Bottom of the lowest band, from local energies, in a simple cubic lattice with space group Pn3̄m

A particle in the infinite continuum has H = −∇² + V, where

V = −C₁ + 0.4 C₂
C₁ = cos x cos y cos z
C₂ = cos 2x sin y sin z + cyclic

Lengths are in units of a/2π and energies of (2πħ/a)²/2m, for a cube of side a. Reciprocal vectors G = (h, j, l) have integer entries, and |G|² = h² + j² + l². Bound the least energy E₀, which is measured from V's mean. “+ cyclic” adds the two images, under x → y → z → x, of all the terms before it in its sum.

Bounds and percentage ranges are rounded outwards (lower limits down, upper ones up). Percentages come from the printed numbers.

Term by term V ≥ −(1×1 + 0.4×3) = −2.2, and subdividing the cell proves V ≥ v = −1.21. To improve on E₀ ≥ −1.21, write H = (∇ + ∇S)†·(∇ + ∇S) + ε, with S real and periodic. Here ε = V + ∇²S − |∇S|² is the local energy of exp(−S). The first term is nonnegative and annihilates exp(−S), so min ε ≤ E₀ ≤ max ε (Barta).

Build S from C₁ and C₂. Each symmetrized wave C below has −∇²C = tC, so its coefficient in ∇Cᵢ·∇Cⱼ is that in CᵢCⱼ times (tᵢ + tⱼ − t)/2.

wave | t | size at most
C₁ | 3 | 1
C₂ | 6 | 3
C₃ = cos(x + y) − cos(x − y) + cyclic | 2 | 6
C₄ = cos 2x + cos 2y + cos 2z | 4 | 3
C₅ = cos(2x + 2y) + cos(2x − 2y) + cyclic | 8 | 6
C₆ = sin 2x sin 2y cos z + cyclic | 9 | 3
C₇ = sin 3x sin y + sin 3x sin z + cyclic | 10 | 6
C₈ = cos 2x cos 2y cos 2z | 12 | 1
C₉ = sin 3x cos 2y sin z + sin 3x sin y cos 2z + cyclic | 14 | 6
C₁₀ = cos 4x + cos 4y + cos 4z | 16 | 3
C₁₁ = cos 3x sin 2y sin 2z + cyclic | 17 | 3
C₁₂ = cos(3x + 3y) − cos(3x − 3y) + cyclic | 18 | 6
C₁₃ = cos 4x cos 2y + cos 4x cos 2z + cyclic | 20 | 6
C₁₄ = sin 3x sin 3y cos 2z + cyclic | 22 | 3
C₁₅ = cos 4x cos 2y cos 2z + cyclic | 24 | 3

C₁² = 1/8 + (1/8) C₄ + (1/16) C₅ + (1/8) C₈, so |∇C₁|² = 3/8 + (1/8) C₄ − (1/16) C₅ − (3/8) C₈
C₁C₂ = (1/8) C₆ + (1/8) C₁₁, so ∇C₁·∇C₂ = −(1/2) C₁₁
C₂² = 3/8 − (1/8) C₃ − (1/4) C₄ − (1/4) C₂ + (1/16) C₅ − (1/4) C₇ + (1/4) C₉ + (1/8) C₁₀ − (1/8) C₁₂ − (1/8) C₁₃ − (1/4) C₁₄ + (1/8) C₁₅, so |∇C₂|² = 9/4 − (5/8) C₃ − C₄ − (3/4) C₂ + (1/8) C₅ − (1/4) C₇ − (1/4) C₉ − (1/4) C₁₀ + (3/8) C₁₂ + (1/2) C₁₃ + (5/4) C₁₄ − (3/4) C₁₅

For S = s₁C₁ + s₂C₂, ε has mean −0.375 s₁² − 2.25 s₂², and its terms include C₁ times −1 − 3 s₁ and C₂ times 0.4 − 6 s₂ + 0.75 s₂².

The coefficients −1/3 and 1/15 would make ∇²S cancel V. Tuned for a term-by-term estimate, S = −0.33 C₁ + 0.067 C₂ gives
ε = −0.05093775 − 0.01 C₁ + 0.00136675 C₂ + 0.002805625 C₃ − 0.0091235 C₄ + 0.006245125 C₅ + 0.00112225 C₇ + 0.0408375 C₈ + 0.00112225 C₉ + 0.00112225 C₁₀ − 0.02211 C₁₁ − 0.001683375 C₁₂ − 0.0022445 C₁₃ − 0.00561125 C₁₄ + 0.00336675 C₁₅.
The waves add up to at most 0.27028 in size, so E₀ ≥ −0.3213.

Tuned for the true minimum, S = −0.32 C₁ + 0.065 C₂ gives
ε = −0.04790625 − 0.04 C₁ + 0.01316875 C₂ + 0.002640625 C₃ − 0.008575 C₄ + 0.005871875 C₅ + 0.00105625 C₇ + 0.0384 C₈ + 0.00105625 C₉ + 0.00105625 C₁₀ − 0.0208 C₁₁ − 0.001584375 C₁₂ − 0.0021125 C₁₃ − 0.00528125 C₁₄ + 0.00316875 C₁₅.
At (0, 0, π/2), ε ≈ −0.1109, and subdivision proves −0.1145 ≤ ε ≤ 0.041 everywhere.

Since min ε is concave in S, it can be maximized numerically, and then proved by subdivision. The listed waves join S in order of their terms' sizes in the last ε above. The shortfall is measured from the upper end of −0.051758 ≤ E₀ ≤ −0.051757, which Ritz's method and a Schur complement give in 743 fully symmetric functions (the ground state is positive, so it has that symmetry).

waves in S | rounded coefficients of C₁, C₂ | E₀ ≥ | relative shortfall | time
C₁ and C₂ | −0.32, 0.064 | −0.1145 | 121% | 0.2 s
+ C₈, C₁₁ | −0.33, 0.066 | −0.0772 | 49% | 1.9 s
+ C₃, C₄, C₅ | −0.33, 0.067 | −0.0638 | 23% | 0.4 s
+ C₆, C₇, C₉, C₁₀, C₁₂, C₁₃, C₁₄, C₁₅ | −0.33, 0.067 | −0.0553 | 6.8% | 0.6 s

Second-order perturbation theory gives −1²×(1/8)/3 − 0.4²×(3/8)/6 ≈ −0.051667, which is provably too high, by 0.17% to 0.18% of |E₀|.

Scale V by λ, and compare the first row's bound and relative shortfall with those of the Schur complement on the 5 functions of least t, which lowers λV among the rest to a floor proved afresh for each λ. Barta's bounds use the unrounded coefficients.

λ | E₀ at most | floor of λV | rounded coefficients in S | Barta | Schur
0.25 | −0.003231512 | −0.301 | −0.083, 0.017 | −0.00750 (132%) | −0.003231549 (0.0011%)
1 | −0.051757 | −1.21 | −0.32, 0.064 | −0.1145 (121%) | −0.051797 (0.077%)
4 | −0.806 | −4.81 | −0.98, 0.20 | −1.314 (63%) | −0.857 (6.3%)
16 | −8.33 | −19.3 | −2.2, 0.57 | −9.74 (17%) | −14.44 (73%)

Barta's bound is the higher only at λ = 16.